Local energies of the spin-½ XXZ trimerized chain

Each cell n ∈ ℤ has spins aₙ, bₙ and cₙ of length ½ (ħ = 1), and

H = Σₙ [aˣₙbˣₙ + aʸₙbʸₙ + bˣₙcˣₙ + bʸₙcʸₙ + 0.5 (aᶻₙbᶻₙ + bᶻₙcᶻₙ + cˣₙaˣₙ₊₁ + cʸₙaʸₙ₊₁) + 0.25 cᶻₙaᶻₙ₊₁].

Bound the ground-state energy per cell, e, by Barta's inequality with Jastrow functions.

Bounds are rounded outwards (lower ones down, upper ones and ⟨H⟩ up), but a fraction's decimal after ≈ is rounded to the nearest. Gaps come from the printed bounds.

Turning a₁, c₁, b₂, a₃, c₃, b₄, … by π about z leaves no positive off-diagonal element. The ground state is then nonnegative, so for any ψ > 0, e is an average of the local energy Hψ/ψ per cell over configurations, and at least its minimum. A pattern lists the sites in the order a₁, b₁, c₁, a₂, … and repeats.

For ψ = 1 the local energy is 0.3125 on ↑↑↑, −0.8125 on ↑↑↓, −1.1875 on ↑↓↑, −0.25 on ↑↑↑↑↑↓, −1 on ↑↑↓↑↓↑ and −1.5625 on ↑↓↑↓↑↓, and a search of all patterns finds nothing lower than −1.5625.

For ψ = Πₙ u^(2 (aᶻₙbᶻₙ + bᶻₙcᶻₙ)) v^(2 cᶻₙaᶻₙ₊₁), lowering aᶻₙ and raising bᶻₙ multiplies ψ by u^(2cᶻₙ) v^(−2cᶻₙ₋₁); lowering bᶻₙ and raising cᶻₙ, by u^(−2aᶻₙ) v^(2aᶻₙ₊₁); lowering cᶻₙ and raising aᶻₙ₊₁, by u^(−2bᶻₙ + 2bᶻₙ₊₁) (with the values before the move).

pattern | local energy | at u = 5/7, v = 6/7
↑↑↑ | 0.3125 | 0.3125
↑↑↓ | −0.3125 − 0.5u⁻¹v | −0.9125
↑↓↑ | −0.1875 − uv⁻¹ | −1.0208
↑↑↑↑↑↓ | −0.25u⁻¹v | −0.3000
↑↓↑↓↑↓ | −0.3125 − uv − 0.25u² | −1.0523
↑↑↓↓↑↑↓↓↑↑↓↓ | −0.125u⁻² − 0.5u⁻¹v⁻¹ | −1.0617

Each piece of the local energy depends on at most four consecutive spins, so a configuration is a path through overlapping words, and the lowest is a cycle. The table shows a few, including the lowest from a search of them all, the pattern ↑↑↓↓↑↑↓↓↑↑↓↓, so e ≥ −637/600 ≈ −1.0617.

A matrix-product state of bond dimension 32 gives e ≤ −0.958. Each row below optimizes one factor for every product of z components of its type and of even degree. Distances count places in the order above. The factors printed above were simplified, so a row of the same type can do better. A gap is the distance to −0.958 as a fraction of |e| ≈ 0.958.

products | factors | e ≥ | gap | some lowest patterns | ⟨H⟩ in ψ | time
pairs, distance ≤ 1 | 3 | −1.056 | 10% | ↑↓↑, ↑↓↑↓↑↓, ↑↑↓↓↑↑↓↓↑↑↓↓ | −0.833 | 0.01 s
pairs, distance ≤ 2 | 6 | −1.055 | 10% | ↑↑↓↓↓↑, ↑↓↑↓↑↓, ↑↓↓↓↑↑ | −0.711 | 0.02 s
pairs, distance ≤ 3 | 9 | −1.000 | 4.4% | ↑↑↑↓↓↓, ↑↑↓↓↓↑, ↑↓↑↑↓↓ | −0.922 | 0.03 s
pairs, distance ≤ 4 | 12 | −1.000 | 4.4% | ↑↑↑↓↓↓, ↑↑↓↑↓↓, ↑↑↓↓↓↑ | −0.910 | 0.07 s
pairs, distance ≤ 5 | 15 | −0.984 | 2.7% | ↑↓↑↓↑↓, ↑↑↑↑↑↑↓↓↓↓↓↓, ↑↓↑↓↑↓↓↑↑↓↓↑ | −0.940 | 0.2 s
pairs, distance ≤ 6 | 18 | −0.984 | 2.7% | ↑↓↑↓↑↓, ↑↓↑↑↓↓↓↓↑, ↑↑↑↑↑↑↓↓↓↓↓↓ | not computed | 0.6 s
degree ≤ 4, distance ≤ 3 | 12 | −1.000 | 4.4% | ↑↑↑↓↓↓, ↑↑↓↑↓↓, ↑↑↓↓↑↓ | −0.803 | 0.06 s
degree ≤ 4, distance ≤ 4 | 24 | −1.000 | 4.4% | ↑↑↑↓↓↓, ↑↑↓↑↓↓, ↑↑↓↓↑↓ | −0.775 | 0.2 s

So local energies and that state give −0.984 ≤ e ≤ −0.958. The lower bound comes from the optimized factors of the row “pairs, distance ≤ 6”, by a separate certificate that is not printed. For comparison, locally translation-invariant density matrices on nine spins give e ≥ −0.971 (0.9 s), a gap of 0.013, which is 2.0 times narrower than the 0.026 of local energies. Altogether, with those density matrices, −0.971 ≤ e ≤ −0.958.